Nine neutrons in the 0h11/2 shell with a delta force: bounds on the ground state

Nine neutrons occupy one j = 11/2 orbit, a finite basis of 12 states, as in the simplest model of ¹²⁹Sn on a ¹²⁰Sn core. In MeV,
H = −2 n₀ − 0.49 n₂ − 0.26 n₄ − 0.16 n₆ − 0.11 n₈ − 0.06 n₁₀,
where n_J counts the pairs of angular momentum J = 0, 2, …, 10. The pair energies are those of an attractive contact force, scaled and rounded. Bound E, the lowest of the 15 levels with any total spin I.

After allowing for any numerical error, bounds are rounded outwards (lower ones down, upper ones up), and the certificate's collected terms down. Gaps and percentages come from the printed numbers.

⟨H⟩ depends only on the mean n_J ≥ 0, so minimizing it under any conditions that every state obeys bounds E from below. There are 9·8/2 = 36 pairs, so E ≥ 36·(−2) = −72. That minimum has n₀ = 36.

The square of the rank-k multipole operator (k = 1, …, 11) can't be negative. Recoupled into pairs, it is G_k = 9 + 2 Σ R_k(J) n_J ≥ 0, with R_k(J) = −12{11/2 11/2 J; 11/2 11/2 k} (a 6j symbol). The three holes form pairs too. In a channel of w = 2J + 1 states, reordering the operators counts h_J = n_J + w(1 − 2·9/12) ≥ 0 of them, so n₀ ≥ 1/2, n₂ ≥ 5/2, n₄ ≥ 9/2, n₆ ≥ 13/2, n₈ ≥ 17/2 and n₁₀ ≥ 21/2. With v particles unpaired (the seniority), the quasi-spin Casimir gives n₀ = (9 − v)(5 − v)/24. The levels divide into 1 with v = 1 and 14 with v = 3, so n₀ ≤ 4/3.

Of these 18 inequalities the minimum violates twelve. Each step imposes the violated one that raises the bound most. Only the closest runners-up are named, and bounds come from the unrounded minima.
1. G₁₁ = 9 − (58786 n₀ + 35530 n₂ + 10659 n₄ + 1463 n₆ + 77 n₈ + n₁₀)/29393 is −63 there. Imposing G₁₁ ≥ 0 gives E ≥ −12.561, at n₀ ≈ 3.70 and n₆ ≈ 32.30. In its place, n₀ ≤ 4/3 would give −19.654, G₃ (which was −63) would give −32.153 and G₁ (which was −63) would give −32.279.
2. Imposing n₀ ≤ 4/3 gives E ≥ −9.687, at n₀ = 4/3, n₄ ≈ 14.73 and n₆ ≈ 19.94. In its place, n₂ ≥ 5/2 would give −10.652, G₉ (which was −23) would give −10.823 and n₄ ≥ 9/2 would give −11.683.
3. G₁ = 9 − (286 n₀ + 262 n₂ + 206 n₄ + 118 n₆ − 2 n₈ − 154 n₁₀)/143 is −31.3 there. Imposing G₁ ≥ 0 gives E ≥ −8.320, at n₀ = 4/3, n₂ ≈ 5.18, n₈ ≈ 26.90 and n₁₀ ≈ 2.58. In its place, n₁₀ ≥ 21/2 would give −8.804.
4. Imposing n₄ ≥ 9/2 gives E ≥ −8.296, at n₀ = 4/3, n₂ ≈ 3.85, n₄ = 9/2, n₈ ≈ 19.90 and n₁₀ ≈ 6.42. In its place, G₈ (which was −6.7) would give −8.305.
5. G₃ = 9 − (6006 n₀ + 3198 n₂ − 1058 n₄ − 2730 n₆ + 294 n₈ + 2574 n₁₀)/3003 is −3.63 there. Imposing G₃ ≥ 0 gives E ≥ −8.292, at n₀ = 4/3, n₂ ≈ 3.57, n₄ = 9/2, n₆ ≈ 7.36, n₈ ≈ 7.48 and n₁₀ ≈ 11.75. In its place, n₆ ≥ 13/2 would give −8.293.
6. Imposing n₈ ≥ 17/2 gives E ≥ −8.264, at n₀ = 4/3, n₂ ≈ 3.49, n₄ = 9/2, n₆ ≈ 6.91, n₈ = 17/2 and n₁₀ ≈ 11.26. In its place, G₅ (which was −0.41) would give −8.280.
Now all 18 hold, and G₁₁ is no longer tight. For a certificate, subtract the conditions with rounded multipliers, collect terms, and give all 36 pairs the lowest coefficient:
H ≥ H − 1.3973 (4/3 − n₀) − 0.14101 G₁ − 0.039802 h₄ − 0.095239 G₃ − 0.027575 h₈
≥ −3.57582 − 0.13021 n₀ − 0.13023 n₂ − 0.13023 n₄ − 0.13023 n₆ − 0.13023 n₈ − 0.13023 n₁₀
≥ −3.57582 − 36·0.13023 ≥ −8.265. The unrounded certificate, which isn't printed, proves the stronger −8.264.
Leaving out one group at a time, the linear program falls to −9.002 without seniority, to −8.729 without the odd-rank G_k and to −8.291 without the hole pairs, and can spare the even-rank G_k.

Trial states in this sector bound E from above. The one of seniority 1, with n_J ≈ 1.33, 2.67, 4.80, 6.93, 9.07, 11.20, gives E ≤ −7.999. The best vector in 15 determinants (8 ms), with n_J ≈ 1.33, 2.67, 4.80, 6.93, 9.07, 11.20, gives E ≤ −8.000. The best vector's excess of 0.265 MeV over −8.265 comes from the certificate's terms (multiplier times value in the unrounded state), led by 0.14101·1.00 for G₁ (53%), 0.095239·1.00 for G₃ (36%), 0.027575·0.570 for h₈ (6%) and 0.039802·0.297 for h₄ (4%). The other 1% is rounding.

For O of the form a†a†a† (T1) or a†a†a (T2), the three-body terms of O†O + OO† ≥ 0 cancel, which leaves 28 matrix conditions on the n_J, of size ≤ 6. Step 6 violates twelve, above all T2 at rank 5/2. That one implies −143 n₀ − 75 n₂ + 147 n₄ + 24 n₆ + 58 n₈ − 81 n₁₀ ≥ 0, where step 6 has −44, and this cut alone gives −8.252. With all 28, a minimum (uncertified) has n_J ≈ 1.33, 3.26, 4.69, 6.92, 8.62, 11.17.
conditions | E ≥ | gap | time
sum rules | −72.000 | 4399% | <1 ms
linear program | −8.264 | 18% | 1 ms
+ T1 | −8.264 | 18% | 20 ms
+ T2 | −8.210 | 14% | 40 ms
Gaps to the upper bound are shares of the 1.455 MeV of binding below −6.545, the mean energy of all states. So −8.210 ≤ E ≤ −8.000 MeV, with the lower bound from the T2 row, whose own certificate isn't printed.

Adding ⟨H⟩ ≤ −7.99 (just above the upper bound) and extremizing each n_J encloses its mean in the true lowest state.
J | linear program | + T1, T2
0 | 1.13 to 1.34 | 1.18 to 1.34
2 | 2.50 to 3.76 | 2.50 to 3.48
4 | 4.50 to 6.03 | 4.50 to 6.03
6 | 6.50 to 8.30 | 6.50 to 7.86
8 | 8.50 to 10.45 | 8.50 to 10.24
10 | 10.50 to 11.97 | 10.50 to 11.81
An average state has n₀ = 6/11, so the lowest one has at least 2.1 times as many J = 0 pairs.